Densest packings on the pyrochlore lattice that avoid given separations

The infinite pyrochlore lattice has sites (0,0,0), (1,1,0), (1,0,1), (0,1,1), repeated with periods (2,2,0), (2,0,2) and (0,2,2), with metric R² = x² + y² + z². Each site has an occupation n = 0 or 1. Pairs fall into symmetry classes, and no two particles may form a pair of an excluded class.

class | R² | example | pairs per site
2 | 6 | (0,0,0) to (2,−1,1) | 6
3′ | 8 | (0,0,0) to (2,2,0), a site at its midpoint | 3
5 | 14 | (0,0,0) to (3,2,1) | 12
6 | 16 | (0,0,0) to (4,0,0) | 3

Bound the greatest density θ of this hard-core gas, over all configurations, when the excluded classes are {2}, {2, 3′, 5} or {2, 3′, 5, 6}.

An inequality that holds in every state of a small cluster can be averaged over all the cluster's symmetry images. That makes it a linear constraint on θ = ⟨n⟩ in any configuration, periodic or not. Below, a, b, c, … are the values on a cluster's sites, in order, and brackets give the classes of their pairs.

Excluding {2}.
On the pair a (0,0,0), b (2,−1,1) [excluded], ⟨(1−a)(1−b)⟩ = 1 − 2θ ≥ 0. Hence θ ≤ 1/2.
On the equilateral triangle a (2,2,0), b (1,0,1), c (3,1,2) [all pairs excluded], only one particle fits, so 1 − 3θ ≥ 0. Hence θ ≤ 1/3.
With particles only where z ≡ 0 mod 3 (12-site cell, space group I4₁/amd), θ = 1/3 is attained.

Excluding {2, 3′, 5}.
On the tetrahedron a (0,0,0), b (2,3,1), c (3,1,2), d (1,2,3) [all pairs excluded], only one particle fits, so 1 − 4θ ≥ 0. Hence θ ≤ 1/4.
With particles only at (0,0,0), (3,3,0), (3,0,3), (0,3,3), with periods (4,0,0), (0,4,0), (0,0,4) (16-site cell, space group P-43m), θ = 1/4 is attained.

Excluding {2, 3′, 5, 6}.
On a (2,0,−2), b (3,1,−2), c (3,0,−1), d (2,1,−1), e (1,2,−1), f (2,−2,0), g (3,−1,0), k (0,0,0), l (4,0,0), m (1,1,0), o (2,2,0), p (3,3,0), r (3,−2,1), s (2,−1,1), t (1,0,1), u (0,1,1), v (4,1,1), w (3,2,1), β (2,3,1), γ (1,−1,2), ζ (2,0,2), η (3,1,2), κ (3,0,3), ξ (2,1,3), add these lines, whose means follow the arrows:
  −(b + d + o + p + r + s + ζ + κ) − 2(c + g + w + η) − 4(a + f + k + l + u + v + β + ξ) − 6(e + γ) → −60θ
  3(ac + fg + wβ + ηξ) + 2(de + eo + sγ + γζ) + ab + fr + pβ + κξ − 4(cd + do + gs + ow + sζ + ζη) → 0, in a further class 1, with R² = 2
  4(af + βξ) + 2(ds + oζ) + ak + fk + uβ + uξ − 2(ct + dv + gm + lo + lζ + mη + sv + tw) → 0, in a further class 3, with R² = 8
  3(cζ + dη + go + sw) − (bw + cp + gκ + rη) − 2(as + df + oξ + βζ) → 0, in a further class 4, with R² = 10
  3(aγ + ef + eξ + βγ) − (aη + cξ + fw + gβ) − 2(bζ + dκ + or + ps) → 0, in a further class 7, with R² = 18
  4eγ − 2(br + pκ) → 0, in a further class 7′, with R² = 18
Over 425 allowed states the least sum is −8, so 2 − 15θ ≥ 0. Hence θ ≤ 2/15.
With particles only where x + y − z ≡ 2 mod 8 (8-site cell, space group R-3m), θ = 1/8, which is 1/120 short.

excluded classes | sites in the largest cluster that the bound uses | upper bound | packing's density | gap relative to that density
{2} | 3 | 1/3 | 1/3 | 0
{2, 3′, 5} | 4 | 1/4 | 1/4 | 0
{2, 3′, 5, 6} | 24 | 2/15 | 1/8 | 6.7%